Moment hierarchy for the transverse-field Ising antiferromagnet on the octahedral lattice, h = 2

Spins 1/2 with Pauli matrices X, Y, Z sit on the infinite octahedral lattice (corner-sharing octahedra, as the anions of a cubic perovskite). Its 3D cell has three sites (A1 to A3), and A2(−1,0,0) is A2 shifted by (−1,0,0) cells. Each cell's twelve bonds are equivalent, with J = 1: A1–A2, A1–A2(−1,0,0), A1–A2(0,0,1), A1–A2(−1,0,1), A1–A3, A1–A3(−1,0,0), A1–A3(0,1,0), A1–A3(−1,1,0), A2–A3, A2–A3(0,1,0), A2–A3(0,0,−1), A2–A3(0,1,−1).
H = Σ J ZᵢZⱼ − h Σ Xᵢ counts each bond once, with h = 2. Bound the ground-state energy per site, e.

Bounds and proved ranges are rounded outwards (lower ends down, upper ends up). Gaps and percentages come from the printed numbers.

Let z be the mean of ⟨ZZ⟩ over the bonds and x that of ⟨X⟩ over the sites. Then e = 4z − 2x. Squares give a first bound. Products are symmetrized, so that anticommuting strings cancel, and a string outside H is bounded by ±1.
Call A1 site 0 and A2, A3, A2(−1,0,0), A2(0,0,1), A3(−1,0,0), A3(0,1,0), A2(−1,0,1), A3(−1,1,0) sites 1 to 8, with T₁ = Z₀Z₁+Z₀Z₂+Z₀Z₃+Z₀Z₄+Z₀Z₅+Z₀Z₆+Z₀Z₇+Z₀Z₈ and T₂ = X₀. For V = −1.69 − 0.22 T₁ + T₂,
  0 ≤ V² = 2.8561 + 0.7436 T₁ − 3.38 T₂ + 0.0484 T₁² − 0.44 T₁T₂ + T₂².
On average T₁ = 8z, T₂ = x, T₁² ≤ 48 + 16z, T₁T₂ = 0 and T₂² = 1, so 6.7232 z − 3.38 x ≥ −6.1793.
Multiplying by 0.5917 gives e ≥ −3.6563 + R, with the remainder R = 0.02189 z − 0.00006 x (rounded away from zero). Since z ≥ −1 and x ≤ 1, R ≥ −0.02195. So e ≥ −3.6783.

Any state bounds e from above. These repeat a unit along the given cell vectors, perhaps with commuting or disjoint gates on top, so that interval arithmetic can evaluate them on the infinite lattice.
optimized unit | repeated by | e ≤
three unentangled spins | (1,0,0) (0,1,0) (0,0,1) | −2.3333
three spins with 12 commuting gates exp(−iθSᶻSᶻ), one a bond, in local axes | (1,0,0) (0,1,0) (0,0,1) | −2.4034
one 12-site cluster | (1,1,0) (1,0,−2) (1,−1,0) | −2.3729
one 12-site cluster joined by three 4-site gates | (1,1,0) (1,0,−2) (1,−1,0) | −2.4018

The matrix ⟨P†Q⟩ over any list of operators is positive semidefinite in every state. A ground state averaged over symmetries keeps its energy, so entries can be equated under translations and 48 point operations, and many vanish or coincide by spin symmetries and time reversal. Optimizing over the remaining entries, or moments, is a semidefinite program, whose dual certificate is verified in interval arithmetic. The list is centred on A1, with 1 included, and reach is the sum of an operator's sites' distances from the centre, in bonds. For example, with A1, A2, A3, A2(−1,0,0) as sites 0 to 3, the matrix's real part includes
P \ Q | Z₀ | Z₁ | Z₂ | Z₃ | iY₀
Z₀ | 1 | z | z | z | x
Z₁ | z | 1 | z | ⟨Z₁Z₃⟩ | 0
Z₂ | z | z | 1 | ⟨Z₂Z₃⟩ | 0
Z₃ | z | ⟨Z₁Z₃⟩ | ⟨Z₂Z₃⟩ | 1 | 0
iY₀ | x | 0 | 0 | 0 | 1

rung | operators added (how many) | moments | e ≥ | relative gap to −2.4034 | uncertified z, x | seconds
1 | X, Y, Z to reach 1 (27); H's own bond strings to reach 1 (8) | 21 | −2.7017 | 12% | −0.35, 0.65 | <0.1
2 | X, Y, Z to reach 3 (321); H's own bond strings to reach 4 (96) | 355 | −2.5910 | 7.8% | −0.33, 0.63 | 1
3 | other Pauli strings on bonds to reach 2 (128) | 834 | −2.4916 | 3.7% | −0.26, 0.73 | 3
4 | other Pauli strings on bonds to reach 3 (448) | 1789 | −2.4790 | 3.1% | −0.25, 0.73 | 12

Starting from rung 3's −2.4916, each group of operators is either dropped or extended by one shell, and the extensions' gains were used to choose rung 4:
operators | e ≥ if dropped | next reach (how many) | moments | e ≥ if extended
X, Y, Z | −2.5849 | not run | – | –
H's own bond strings | −2.5550 | 5 (216) | 1106 | −2.4912
other Pauli strings on bonds | −2.5910 | 3 (448) | 1789 | −2.4790
Dropping other Pauli strings on bonds costs most, 0.0994 or 113% of that rung's gap. Of the extensions that were run, that of other Pauli strings on bonds gains most, 0.0126 or 14% of that rung's gap.

Rung 4 raises the −3.6783 worked out above to −2.4790, with a separate certificate that isn't printed. So −2.4790 ≤ e ≤ −2.4034, which is 0.0701 to 0.1457 below the unentangled state's −2.3333. Diagonalizing 12 sites with periods (1,1,1) (1,1,−1) (1,−1,1) gives an uncertified −2.4737. Minimizing and maximizing a mean under rung 3 and e ≤ −2.4034 bounds it too.
symmetry-averaged mean | rung 4, uncertified | best trial state | proved range
z | −0.255 | −0.236 | −0.320 to −0.153
x | 0.730 | 0.729 | 0.563 to 0.894
ZZ on A1–A1(1,0,0) (2 steps) | 0.430 | not run | 0.134 to 0.666
ZZ on A1–A1(0,1,0) (2 steps) | 0.169 | not run | −0.106 to 0.627
ZZ on A1–A1(0,1,1) (3 steps) | −0.073 | not run | −0.644 to 0.641
ZZ on A1–A2(1,0,0) (3 steps) | −0.194 | not run | −0.326 to −0.009
ZZ on A1–A1(2,0,0) (4 steps) | 0.379 | not run | not run

At other values of h, rung 3 and a state with commuting gates, its repeating unit and angles chosen afresh for each row, give these bounds, beside the rung's uncertified means:
h | e ≥ | e ≤ | relative gap | z | x | ZZ on A1–A1(1,0,0)
0.5 | −1.5699 | −1.5267 | 2.8% | −0.33 | 0.51 | 0.62
1 | −1.8406 | −1.7708 | 3.9% | −0.32 | 0.58 | 0.58
1.5 | −2.1471 | −2.0631 | 4.1% | −0.29 | 0.65 | 0.53
2.5 | −2.8755 | −2.7934 | 2.9% | −0.21 | 0.81 | 0.33
3 | −3.2980 | −3.2374 | 1.9% | −0.16 | 0.88 | 0.21
4 | −4.2181 | −4.1930 | 0.60% | −0.11 | 0.95 | 0.09